Stark shift of acetyl fluoride at 5 kV/cm

Treat acetyl fluoride (SMILES CC(=O)F) as a rigid rotor with principal axes a, b and c, ignoring nuclear spin. Its calculated dipole (B3LYP/def2-SVPD) is 2.88 D along the a axis and 0.91 D along the b axis. With no angular momentum about the field, a state is a function of the field's direction n = (x, y, z) in the frame (a, b, c). In GHz, with its rounded rotational constants, a coupling of 0.5034 per D·kV/cm and L = −i n×∇ on the unit sphere,

H = 11 L_x² + 9.66 L_y² + 5.32 L_z² − 7.25x − 2.29y.

Bound its lowest eigenvalue E, and how well 5 kV/cm orients the dipole. All claims are about this model, not about experiment.

Bounds, including derived ones and any figure marked "at least", are rounded outwards (lower ones down, upper ones up), and the field term's minimum is rounded down. Gaps and percentages come from the printed bounds.

The field term alone gives E ≥ −7.60307. To use the kinetic energy, take Barta's bound E ≥ min Hψ/ψ with ψ = exp(k·n). The linear part of this local energy is (14.98k_x − 7.25)x + (16.32k_y − 2.29)y, when k_z = 0, and the rest is −11(n×k)_x² − 9.66(n×k)_y² − 5.32(n×k)_z². Cancelling the linear part, with k ≈ (0.484, 0.14, 0), proves E ≥ −2.48. The better choice k = (0.4, 0.12, 0) has

Hψ/ψ ≈ −1.258x − 0.3316y − 0.0766x² + 0.5107xy − 0.8512y² − 1.704z².

Add 1.705(x² + y² + z² − 1), which is zero, and complete the squares:

1.628(x + 0.1568y − 0.3863)² + 0.8138(y − 0.08253)² + 0.001z² − 1.9535.

Done in exact fractions, this gives E ≥ −1.954.

From above, k = (0.46, 0.13, 0) has |⟨n⟩| = coth 2|k| − 1/(2|k|) = 0.3008086, with |k| = 0.4780167, and energy (0.3008086/0.4780167)(7.49·0.46² + 8.16·0.13² − 7.25·0.46 − 2.29·0.13). Hence E ≤ −1.2018.

For a convergent ladder, keep the spherical harmonics up to J, and within the rest replace the field term by its minimum, about −7.60307. That lowers H and leaves only shell J + 1 coupled; higher shells lie above 5.32(J + 2)(J + 3) − 7.60307. At J = 0 the coupled levels solve E = −7.25²/[3(7.377 − E)] − 2.29²/[3(8.717 − E)], the rest of shell 1 lies at 13.057, and the bound is the least of all these.

J | lower | Ritz (upper) | gap/|E| | time
0 | −2.1 | 0 | 174% | 5 ms
1 | −1.213 | −1.183 | 2.5% | 6 ms
2 | −1.20733 | −1.20722 | 0.0091% | 9 ms
3 | −1.2073194 | −1.2073192 | 1.7×10⁻⁵% | 8 ms
4 | −1.2073194 | −1.2073193 | 8.3×10⁻⁶% | 7 ms

So the exponentials miss E by 62% from below and 0.46% from above, and the ladder passes them at J = 1 and J = 2. Second-order perturbation theory, −(7.25²/14.98 + 2.29²/16.32)/3 = −1.2767, is too low by at least 0.069. Harmonic libration about the field, with quanta 8.994 and 12.20, gives half their sum less 7.60307, or 2.994, too high by at least 4.2. Taken alone, the dipole along a gives [−1.1105, −1.1104] and the dipole along b gives [−0.10661, −0.10660]; their sum is too low by at least 0.0096.

E is concave in the field, and its slope against the relative field is −√(7.25² + 2.29²)⟨cos⟩, for the angle between dipole and field. At 4.95 and 5.05 kV/cm it is at least −1.1845 and −1.23033, against at most −1.20731 midway. So (−1.1845 + 1.20731)/0.01 ≤ √(7.25² + 2.29²)⟨cos⟩ ≤ (−1.20731 + 1.23033)/0.01, and for acetyl fluoride ⟨cos⟩ lies in [0.3000, 0.3028]. The last Ritz state has ⟨n⟩ = (0.289, 0.084, 0), uncertified, for a dipole along (0.954, 0.301, 0). The next eigenvalue of this H, 14.98 above E without a field, lies in [15.39005, 15.39006] by the last row's matrices, which is 16.5973 to 16.5974 above it.

Gaps and ratios use the printed bounds unless stated. Intermediate decimals and uncertified values are each rounded from full precision, but the libration estimate uses the printed ones. The comparisons with E use the table's best bounds, which are tighter than the worked exponentials'.